A bound from hypervirial identities for an octic potential in two dimensions

(a) A particle in two dimensions has H = −∇² + V with V = 2r⁸ (ħ²/2m = 1). E₀ is its lowest energy with angular momentum ℓ = 1. Bound E₀ from below using only the relations between the moments of an eigenstate.
(b) As in (a), with ℓ = 2.
(c) As in (a), with ℓ = 3.

Bounds are rounded outwards (lower ones down, upper ones up). Gaps and percentages come from the rounded numbers as printed.

(a) Writing ψ = re^(iθ)f(r) makes f a radial function in 4 dimensions, with ∇²f = f″ + 3f′/r and weight r³.

In an eigenstate the commutator of H with rⁿ⁺¹ d/dr averages to zero. Eliminating f′² by the equation of motion leaves E⟨rⁿ⟩ = ⟨rⁿV + rⁿ⁺¹V′/(2n + 2)⟩ − (n(n − 2)(n + 2)/(4(n + 1)))⟨rⁿ⁻²⟩. A combination of these reads E⟨w⟩ = ⟨wU⟩, and if its weight w(r) is positive then E ≥ inf U.

Here
  n = 2: E⟨r²⟩ = ⟨14r¹⁰/3⟩
  n = 4: E⟨r⁴⟩ = ⟨18r¹²/5 − 12r²/5⟩
  n = 6: E⟨r⁶⟩ = ⟨22r¹⁴/7 − 48r⁴/7⟩
The weight w = r⁶ − 8r⁴/3 + 2r² = r²(r² − 4/3)² + 2r²/9 gives wU = 22r¹⁴/7 − 48r¹²/5 + 28r¹⁰/3 − 48r⁴/7 + 32r²/5, and
  (3r⁴ − 8r² + 6)(U − 16/5) = 66r¹²/7 − 144r¹⁰/5 + 28r⁸ − 48r⁴/5 + 176r²/35 = r²(r² − 4/3)²[(66/7)r²(r² − 32/165)² + 6532r²/5775 + 508/245] + (3700/441)r²(r² − 2/5)² ≥ 0
so E₀ ≥ 16/5 = 3.2.

Upper bound. The mean energy of any trial state is at least E₀. The state f = e^(−ar²/2) has ⟨rⁿ⁺²⟩/⟨rⁿ⟩ = (n + 4)/(2a), and kinetic energy 2a. So ⟨H⟩ = 2a + 240/a⁴, which has a minimum near a = 3.44, and a = 7/2 gives E₀ ≤ 7 + 3840/2401 = 20647/2401 < 8.60.

A more flexible state does better. Take f = (1 + 5r²/2)φ with φ = e^(−5r²/2), so that f′/φ = −25r³/2. Averaging over the normalized φ², ⟨rⁿ⁺²⟩/⟨rⁿ⟩ = (n + 4)/10, so ⟨r²⟩ = 2/5, ⟨r⁴⟩ = 6/25, ⟨r⁶⟩ = 24/125, ⟨r⁸⟩ = 24/125, ⟨r¹⁰⟩ = 144/625 and ⟨r¹²⟩ = 1008/3125. Then
  norm = ⟨25r⁴/4 + 5r² + 1⟩ = 3/2 + 2 + 1 = 9/2
  kinetic = ⟨625r⁶/4⟩ = 30
  potential = ⟨25r¹²/2 + 10r¹⁰ + 2r⁸⟩ = 504/125 + 288/125 + 48/125 = 168/25
and E₀ ≤ (30 + 168/25)/(9/2) = 204/25 = 8.16.

So 3.20 ≤ E₀ ≤ 8.16, a gap of 62% of the height above the bottom of the well. Numerically (uncertified) E₀ ≈ 8.011. On the same scale the lower bound misses it by 60%, and the upper bounds 8.60 and 8.16 by 7.4% and 1.9%.

(b) Writing ψ = r²e^(2iθ)f(r) makes f a radial function in 6 dimensions, with ∇²f = f″ + 5f′/r and weight r⁵.

Eliminating f′² by the equation of motion leaves E⟨rⁿ⟩ = ⟨rⁿV + rⁿ⁺¹V′/(2n + 2)⟩ − (n(n − 4)(n + 4)/(4(n + 1)))⟨rⁿ⁻²⟩.

Here
  n = 2: E⟨r²⟩ = ⟨14r¹⁰/3 + 2⟩
The weight w = r² gives wU = 14r¹⁰/3 + 2, and
  r²(U − 11/3) = 14r¹⁰/3 − 11r²/3 + 2 = (r² − 2/3)²(14r⁶/3 + 45r⁴/8 + 21r²/4 + 9/2) + 43r⁸/72 + 19r⁶/108 ≥ 0
so E₀ ≥ 11/3 > 3.66.

Add
  n = 4: E⟨r⁴⟩ = ⟨18r¹²/5⟩
  n = 6: E⟨r⁶⟩ = ⟨22r¹⁴/7 − 30r⁴/7⟩
The weight w = r⁶ − 3r⁴ + 5r²/2 = r²(r² − 3/2)² + r²/4 gives wU = 22r¹⁴/7 − 54r¹²/5 + 35r¹⁰/3 − 30r⁴/7 + 5, and
  r²(2r⁴ − 6r² + 5)(U − 61/10) = 44r¹⁴/7 − 108r¹²/5 + 70r¹⁰/3 − 61r⁶/5 + 981r⁴/35 − 61r²/2 + 10 = (r² − 2/3)²[(9/640)(r² − 40)² + r⁴(r² − 3/2)²(44r²/7 + 901/224) + 101r⁸/80 + 111r⁶/560] + 1187r¹²/3360 + 341r¹⁰/2016 ≥ 0
so E₀ ≥ 61/10 = 6.1.

Upper bound. The state f = e^(−ar²/2) has ⟨rⁿ⁺²⟩/⟨rⁿ⟩ = (n + 6)/(2a), and kinetic energy 3a. So ⟨H⟩ = 3a + 720/a⁴, which has a minimum near a = 3.95, and a = 4 gives E₀ ≤ 12 + 45/16 = 237/16 < 14.82.

So 6.10 ≤ E₀ ≤ 14.82, a gap of 62% of the height above the bottom of the well. Numerically (uncertified) E₀ ≈ 14.008. On the same scale the lower bounds 3.66 and 6.10 miss it by 74% and 56%, and the upper by 5.8%.

(c) Writing ψ = r³e^(3iθ)f(r) makes f a radial function in 8 dimensions, with ∇²f = f″ + 7f′/r and weight r⁷.

Eliminating f′² by the equation of motion leaves E⟨rⁿ⟩ = ⟨rⁿV + rⁿ⁺¹V′/(2n + 2)⟩ − (n(n − 6)(n + 6)/(4(n + 1)))⟨rⁿ⁻²⟩.

Here
  n = 2: E⟨r²⟩ = ⟨14r¹⁰/3 + 16/3⟩
The weight w = r² gives wU = 14r¹⁰/3 + 16/3, and
  r²(U − 8) = 14r¹⁰/3 − 8r² + 16/3 = (r² − 4/5)²(14r⁶/3 + 112r⁴/15 + 25r²/3 + 25/3) + 47r⁶/75 + 83r⁴/375 ≥ 0
so E₀ ≥ 8.

Upper bound. The state f = e^(−ar²/2) has ⟨rⁿ⁺²⟩/⟨rⁿ⟩ = (n + 8)/(2a), and kinetic energy 4a. So ⟨H⟩ = 4a + 1680/a⁴, which has a minimum near a = 4.42, and a = 4 gives E₀ ≤ 16 + 105/16 = 361/16 < 22.57.

A more flexible state does better. Take f = (1 + 6r²)φ with φ = e^(−3r²), so that f′/φ = 6r − 36r³. Averaging over the normalized φ², ⟨rⁿ⁺²⟩/⟨rⁿ⟩ = (n + 8)/12, so ⟨r²⟩ = 2/3, ⟨r⁴⟩ = 5/9, ⟨r⁶⟩ = 5/9, ⟨r⁸⟩ = 35/54, ⟨r¹⁰⟩ = 70/81 and ⟨r¹²⟩ = 35/27. Then
  norm = ⟨36r⁴ + 12r² + 1⟩ = 20 + 8 + 1 = 29
  kinetic = ⟨1296r⁶ − 432r⁴ + 36r²⟩ = 720 − 240 + 24 = 504
  potential = ⟨72r¹² + 24r¹⁰ + 2r⁸⟩ = 280/3 + 560/27 + 35/27 = 3115/27
and E₀ ≤ (504 + 3115/27)/29 = 16723/783 < 21.36.

So 8.00 ≤ E₀ ≤ 21.36, a gap of 63% of the height above the bottom of the well. Numerically (uncertified) E₀ ≈ 21.091. On the same scale the lower bound misses it by 62%, and the upper bounds 22.57 and 21.36 by 7.0% and 1.3%.